Sharing out the kinetic energy in H₄³⁺ as an uneven chain

Nuclei 1–4, each of charge 1, are fixed on the z axis at 0, 1.2, 3.6 and 4.8. An electron in ℝ³, at distances r₁, …, r₄ from them, has H = −½Δ − 1/r₁ − 1/r₂ − 1/r₃ − 1/r₄ in atomic units. How well do fragments of fewer than 4 nuclei bound its ground energy E from below?

Bounds are rounded outwards (lower ones down, upper ones up). Gaps, and the percentages of them closed, come from the printed bounds.

The point group D∞h makes the sites within {1,4} and {2,3} equivalent. The distances are
site | to 1 | to 2 | to 3 | to 4
1 | 0 | 1.2 | 3.6 | 4.8
2 | 1.2 | 0 | 2.4 | 3.6

If H is an average of Hamiltonians with charges on fewer sites, E is at least the average of their ground energies, since H's ground state is a trial state for each of these fragments. If each fragment's weight is shared among its images under D∞h, it's enough to match the total charges 2 on {1,4} and 2 on {2,3}. Single atoms do best with charge 4 each and the weights 1/2 and 1/2, which gives E ≥ −8. For more sites, a search with linear programs picks weights, and charges in steps of 0.25. Pairs are certified in spheroidal coordinates, larger fragments by Birman–Schwinger.

With nearest-neighbour pairs:
−½Δ − 2/r₁ − 2/r₂ (sites 1.2 apart) ≥ −4.053, weight 1
Its images average to H, so E ≥ −4.053.

With all pairs:
−½Δ − 2/r₁ − 2/r₃ (sites 3.6 apart) ≥ −2.575, weight 1
Its images average to H, so E ≥ −2.575.

With triples:
−½Δ − 1.25/r₁ − 1.25/r₂ − 1.75/r₃ (sites 1.2, 3.6, 2.4 apart) ≥ −2.602, weight 10/21
−½Δ − 1/r₁ − 1/r₂ − 1.5/r₄ (sites 1.2, 4.8, 3.6 apart) ≥ −1.735, weight 1/3
−½Δ − 1.25/r₁ − 1.25/r₂ − 1.75/r₄ ≥ −2.381, weight 4/21
The charges add up: (10/21)(1.25) + (1/3)(2.5) + (4/21)(3) = 2 on {1,4}; (10/21)(3) + (1/3)(1) + (4/21)(1.25) = 2 on {2,3}. So E ≥ −(10/21)(2.602) − (1/3)(1.735) − (4/21)(2.381) ≥ −2.271.

All 4 nuclei together, with 20 Sturmian shells each, give −2.0340 ≤ E ≤ −2.0320 in 0.6 s. Gaps are measured from −2.0320.
fragments | site sets tried | lower | gap/(−E) | previous gap closed | added time
atoms | 2 | −8 | 294% | – | –
nearest-neighbour pairs | 1 | −4.053 | 99% | 66% | 0.1 s
all pairs | 4 | −2.575 | 27% | 73% | 0.3 s
triples | 2 | −2.271 | 12% | 56% | 2.4 s

By weight, the chosen pairs are 3.60 apart, against 2.80 over all 6 pairs. Searching again without one pair and its equivalents takes −2.575 to −2.683 for {1,3}. The pair bound lets each fragment choose its own state, with these uncertified moments:
state | ⟨−½Δ⟩ | ⟨1/r⟩ at 1,4 | ⟨1/r⟩ at 2,3
{1,3}, charges 2, 2 | 1.91 | 1.12 | 1.12
all 4 | 0.75 | 0.590 | 0.804
On average they pay 1.91 of kinetic energy for 4.49 of attraction, where the real state pays 0.75 for 2.8.

The nuclei repel by at least 2.847, so the −2.575 from all pairs, unlike the atoms' bound, puts this geometry above −0.5, the energy of hydrogen and 3 distant bare nuclei.